Onsager's lower bound for Lu⁶³⁺

Lu⁶³⁺ (oxygen-like lutetium) has 8 electrons and a fixed nucleus, with H = Σᵢ(−½∇ᵢ² − 71/rᵢ) + W (continuum, nonrelativistic, atomic units), where W sums 1/rᵢⱼ over 28 pairs. Bound its lowest energy E by replacing W with a one-electron potential.

Bounds are rounded outwards (lower ones down, upper ones up). Gaps and percentages come from the printed numbers.

The Hartree–Fock determinant 1s² 2s² 2p⁴ ³P gives E ≤ −8427.4. Its repulsion, 386.5, is a spherical Hartree energy of 484.3 less X = 97.8 for exchange and self-interaction. Dropping W leaves hydrogenic shells with 2 and 6 electrons, so E ≥ −71²(2/2 + 6/8) ≥ −8821.8.

Smear each electron into a unit cloud ∝ exp(−|x − xᵢ|²/s²). By Newton's theorem two clouds repel by at most 1/rᵢⱼ, and the 8 clouds minus any screening charge σ have positive Coulomb energy, a square that we drop. If σ is a sum of Gaussians with charges q and radii a,

W ≥ Σᵢu(rᵢ) − D,  u(r) = Σq erf(r/√(a² + s²))/r − 1/(√(2π)s),  D = ΣΣqq′/√(π(a² + a′²)).

The electrons are now independent, so E is at least the sum of the 8 lowest levels of −½∇² − 71/r + u, less D. One Gaussian, with q = 7.69, a = 0.06 and s = 0.031, makes u = 7.69 erf(r/√0.004561)/r − 1/(0.031√(2π)) and D = 7.69²/(0.06√(2π)) ≤ 393.20. Sturm counts bound the levels from below, per electron: 1s² −2410.02, 2s² −558.18, 2p⁴ −549.21, so E ≥ −8133.24 − 393.20 ≥ −8526.5.

Mean radii run from 0.021 to 0.088, so let each electron take, at each r, the allowed s that makes u largest. Each row refits the parameters (the first four rows start from the later ones), and its gap is measured from −8427.4.

Gaussians in σ | total charge | allowed widths | E ≥ | gap | gap/X | seconds
1 | 7.69 | 0.031 | −8526.5 | 99.1 | 1.01 | 0.6
3 | 8.01 | 0.03 | −8524.7 | 97.3 | 0.995 | 0.3
3 | 8.02 | 0.02, 0.041 | −8511.4 | 84.0 | 0.859 | 0.6
3 | 8 | 0.018, 0.031, 0.051 | −8507.9 | 80.5 | 0.823 | 0.4
1 | 7.35 | all | −8512.6 | 85.2 | 0.871 | 0.3
2 | 7.88 | all | −8504.5 | 77.1 | 0.788 | 0.4
3 | 7.98 | all | −8504.3 | 76.9 | 0.786 | 1

Of the first row's gap, more Gaussians alone remove 1.8%, free widths alone 14%, and both 22%.

With the single width 0.03, (q, a) = (1.18, 0.031), (3.09, 0.057), (3.74, 0.084) gives D ≤ 398.67 and, per electron, the lower bounds 1s² −2407.68, 2s² −557.73, 2p⁴ −548.80, so E ≥ −8126.02 − 398.67 ≥ −8524.7.

The last row's (q, a) = (1.44, 0.02), (2.97, 0.051), (3.57, 0.095) gives D ≤ 422.69 (the unrounded sum of self-energies near 41.4, 69.0, 53.5 and cross terms near 88.1, 59.8, 111). At a few radii, with one term for each Gaussian and the smeared electron's self-energy last, adding the terms as rounded:

r | best s | u(r) | screened charge 71 − ru
0.01 | 0.015 | 62 + 62 + 42 − 27 = 139 | 69.6
0.02 | 0.018 | 51 + 59 + 41 − 22 = 129 | 68.4
0.05 | 0.029 | 27.5 + 45.9 + 37.4 − 13.8 = 97.0 | 66.2
0.1 | 0.051 | 14.3 + 28.2 + 28.9 − 7.8 = 63.6 | 64.6
0.2 | 0.10 | 7.2 + 14.7 + 17.1 − 4.0 = 35.0 | 64.0

Its lowest levels, beside those of the bare nucleus:

subshell | electrons | −71²/2n² | level ≥ | running sum
1s | 2 | −2521 | −2393.26 | −4786.52
2s | 2 | −630 | −554.98 | −5896.48
2p | 4 | −630 | −546.27 | −8081.56

So E ≥ −8081.56 − 422.69 ≥ −8504.3, and the gap of 76.9 is 0.91% of the upper bound's size and 20% of the repulsion. Deleting each Gaussian in turn, without refitting, costs 33, 66 and 53.

Evaluating each step in the determinant splits the gap (uncertified):

source | first row | last row
smearing | 56.05 | 37.82
square: clouds about their spherical mean | 40.76 | 38.65
square: that mean minus σ | 1.71 | 0.02
the rest: orbital relaxation, mesh and rounding | 0.58 | 0.41

The hole energy, u minus the potential of σ, stands in for exchange. Per electron:

orbital | ⟨r⟩ | s there | exchange | hole energy | ratio
1s | 0.021 | 0.018 | −23.8 | −35.4 | 1.5
2s | 0.088 | 0.045 | −7.90 | −14.6 | 1.8
2p | 0.074 | 0.039 | −8.58 | −16.8 | 2.0

Summed over the determinant's electrons, hole energies overshoot exchange by 23 and 46 in shells n = 1 and 2. The gap is 14% of the 2p orbital's binding energy, 542.